Frustrating spins 1/2 on a triangulated polyhedron with 10 vertices

All 10 sites have spin s = 1/2. H = Σ J Sᵢ·Sⱼ over 24 bonds:
J = 1 on 1–4, 1–9, 2–4, 2–5, 2–9, 3–4, 3–5, 5–6, 5–7, 6–8, 7–8, 7–9, 8–10, 9–10
J = x on 1–2, 2–3, 4–5, 4–8, 4–9, 5–8, 5–9, 6–7, 7–10, 8–9
As x rises from 0, bound the first point x* at which the ground state's total spin changes.

Bounds are rounded outwards (lower ones down, upper ones up), and the intercepts and slopes of the states' lines are rounded up. Percentages come from the printed bounds.

Write H = A + xB. For x ≤ 0, Lieb–Mattis applies to the sublattices {1,2,3,6,7,10} and {4,5,8,9}, of spins 6×1/2 = 3 and 4×1/2 = 2, so S = 1. Let E be the lowest energy with S = 1, and F that of the other 5 sectors. Certified diagonalization (<0.1 s) gives, at x = 0:
S | multiplets | energy ≥ | slope ⟨B⟩ ≤
0 | 42 | −4.582 | 1.509
1 | 90 | −5.285 | 2.080
2 | 75 | −3.966 | 2.181
3 | 35 | −2.097 | 2.129
4 | 9 | 0.392 | 2.265
The one sector left out has energy ≥ 3.499.

Split B into solvable pieces, with S(…) summing spins:
  0.5 S(4,5,8,9)² ≥ 0
  S₂·S(1,3) ≥ −(1/2)×(1 + 1) = −1; likewise S₇·S(6,10)
Subtract the squares' s(s+1) terms, 2×0.75 = 1.5. So B ≥ −2×1 − 1.5 = −3.5. By Weyl, F ≥ −4.582 − 3.5x while E's state at x = 0 gives E ≤ −5.284 + 2.08x, so x* ≥ 0.702/5.58 ≥ 0.125.

E and F are concave, so they lie above their chords and below their states' lines ⟨A⟩ + x⟨B⟩. The spin holds while one of E's lines is under F's chords, and has changed once one of F's lines is under E's chords. A coarse scan first finds the spin changed at x = 1, so start there.
x = 1: E ≥ −4.158 with line −2.415 − 1.741x, and F ≥ −4.736 (S = 0) with line −2.018 − 2.717x.
  −5.284 + 2.08x minus F's chord is −0.702 at 0 and 1.532 at 1, so x* ≥ 1×0.702/2.234 ≥ 0.31.
  −2.018 − 2.717x minus E's chord is 3.267 at 0 and −0.577 at 1, so x* ≤ 1×3.267/3.844 ≤ 0.85.
x = 0.5: E ≥ −4.343 with line −5.142 + 1.6x, and F ≥ −4.184 (S = 0) with line −4.192 + 0.019x.
  [0, 0.5] is safe: at worst, at 0.5, −4.342 < −4.184.
  −5.142 + 1.6x minus F's chord is −0.158 at 0.5 and 1.194 at 1, so x* ≥ 0.5 + 0.5×0.158/1.352 ≥ 0.55.
  −2.018 − 2.717x minus E's chord is 0.9665 at 0.5 and −0.577 at 1, so x* ≤ 0.5 + 0.5×0.9665/1.5435 ≤ 0.82.
x = 0.7: E ≥ −4.069 with line −4.802 + 1.049x, and F ≥ −4.231 (S = 0) with line −3.897 − 0.476x.
  −5.142 + 1.6x minus F's chord is −0.158 at 0.5 and 0.209 at 0.7, so x* ≥ 0.5 + 0.2×0.158/0.367 ≥ 0.586.
  −3.897 − 0.476x minus E's chord is 0.208 at 0.5 and −0.1612 at 0.7, so x* ≤ 0.5 + 0.2×0.208/0.3692 ≤ 0.613.
x = 0.6: E ≥ −4.1926 with line −5.0288 + 1.3939x, and F ≥ −4.1948 (S = 0) with line −4.0484 − 0.2438x.
  −5.0288 + 1.3939x minus F's chord is −0.14785 at 0.5 and 0.00234 at 0.6, so x* ≥ 0.5 + 0.1×0.14785/0.15019 ≥ 0.5984.
  −4.0484 − 0.2438x minus E's chord is 0.1727 at 0.5 and −0.00208 at 0.6, so x* ≤ 0.5 + 0.1×0.1727/0.17478 ≤ 0.5989.

So 0.5984 ≤ x* ≤ 0.5989. The width is 0.084% of the lower end, and Weyl's bound reached 21% of that end. To first order in x, S = 0 would cross at (−4.582 + 5.285)/(2.08 − 1.509) ≈ 1.23. Classical spins start to cant near 0.406. Further diagonalization finds a ground state with S = 0 at x = 0.601, 1, 1.5, 2, 3, 5 and 10.